Stark shift of acetyl iodide at 30 kV/cm

Treat acetyl iodide (SMILES CC(=O)I) as a rigid rotor with principal axes a, b and c, ignoring nuclear spin. Its calculated dipole (B3LYP/def2-SVPD) is 1.44 D along the a axis and 2.45 D along the b axis. With no angular momentum about the field, a state is a function of the field's direction n = (x, y, z) in the frame (a, b, c). In GHz, with its rounded rotational constants, a coupling of 0.5034 per D·kV/cm and L = −i n×∇ on the unit sphere,

H = 10.1 L_x² + 2.13 L_y² + 1.78 L_z² − 21.7x − 37y.

Bound its lowest eigenvalue E, and how well 30 kV/cm orients the dipole. All claims are about this model, not about experiment.

Bounds, including derived ones and any figure marked "at least", are rounded outwards (lower ones down, upper ones up), and the field term's minimum is rounded down. Gaps and percentages come from the printed bounds.

The field term alone gives E ≥ −42.8940. To use the kinetic energy, take Barta's bound E ≥ min Hψ/ψ with ψ = exp(k·n). The linear part of this local energy is (3.91k_x − 21.7)x + (11.88k_y − 37)y, when k_z = 0, and the rest is −10.1(n×k)_x² − 2.13(n×k)_y² − 1.78(n×k)_z². Cancelling the linear part, with k ≈ (5.55, 3.11, 0), proves E ≥ −164, worse than before. The better choice k = (1, 1.2, 0) has

Hψ/ψ ≈ −17.79x − 22.744y − 2.563x² + 4.272xy − 1.78y² − 16.674z².

Add 16.68(x² + y² + z² − 1), which is zero, and complete the squares:

14.12(x + 0.1513y − 0.6301)² + 14.58(y − 0.6878)² + 0.006z² − 29.181.

Done in exact fractions, this gives E ≥ −29.19.

From above, k = (1.5, 1.7, 0) has |⟨n⟩| = coth 2|k| − 1/(2|k|) = 0.779690, with |k| = 2.26716, and energy (0.779690/2.26716)(1.955·1.5² + 5.94·1.7² − 21.7·1.5 − 37·1.7). Hence E ≤ −25.40.

For a convergent ladder, keep the spherical harmonics up to J, and within the rest replace the field term by its minimum, about −42.8940. That lowers H and leaves only shell J + 1 coupled; higher shells lie above 1.78(J + 2)(J + 3) − 42.8940. At J = 0 the coupled levels solve E = −21.7²/[3(−38.98 − E)] − 37²/[3(−31.01 − E)], the rest of shell 1 lies at −30.66, and the bound is the least of all these.

J | lower | Ritz (upper) | gap/|E| | time
0 | −48 | 0 | 186% | 6 ms
1 | −38 | −20 | 70% | 5 ms
2 | −29.1 | −24.9 | 16% | 5 ms
3 | −25.95 | −25.70 | 0.97% | 7 ms
4 | −25.794 | −25.782 | 0.047% | 8 ms
5 | −25.78866 | −25.78828 | 0.0015% | 9 ms
6 | −25.788520 | −25.788511 | 3.5×10⁻⁵% | 10 ms
7 | −25.788518 | −25.788517 | 3.9×10⁻⁶% | 10 ms

So the exponentials miss E by 13% from below and 1.5% from above, and the ladder passes them at J = 2 and J = 3. Second-order perturbation theory, −(21.7²/3.91 + 37²/11.88)/3 = −78.6, is too low by at least 52. Harmonic libration about the field, with quanta 12.36 and 26.30, gives half their sum less 42.8940, or −23.56, too high by at least 2.2. Taken alone, the dipole along a gives [−13.500, −13.499] and the dipole along b gives [−19.695, −19.694]; their sum is too low by at least 7.4.

E is concave in the field, and its slope against the relative field is −√(21.7² + 37²)⟨cos⟩, for the angle between dipole and field. At 29.7 and 30.3 kV/cm it is at least −25.45817 and −26.11938, against at most −25.78851 midway. So (−25.45817 + 25.78851)/0.01 ≤ √(21.7² + 37²)⟨cos⟩ ≤ (−25.78851 + 26.11938)/0.01, and for acetyl iodide ⟨cos⟩ lies in [0.7701, 0.7714]. The last Ritz state has ⟨n⟩ = (0.51, 0.595, 0), uncertified, for a dipole along (0.506, 0.863, 0). The next eigenvalue of this H, 3.91 above E without a field, lies in [−13.59966, −13.59965] by the last row's matrices, which is 12.1888 to 12.1889 above it.

Gaps and ratios use the printed bounds unless stated. Intermediate decimals and uncertified values are each rounded from full precision, but the libration estimate uses the printed ones. The comparisons with E use the table's best bounds, which are tighter than the worked exponentials'.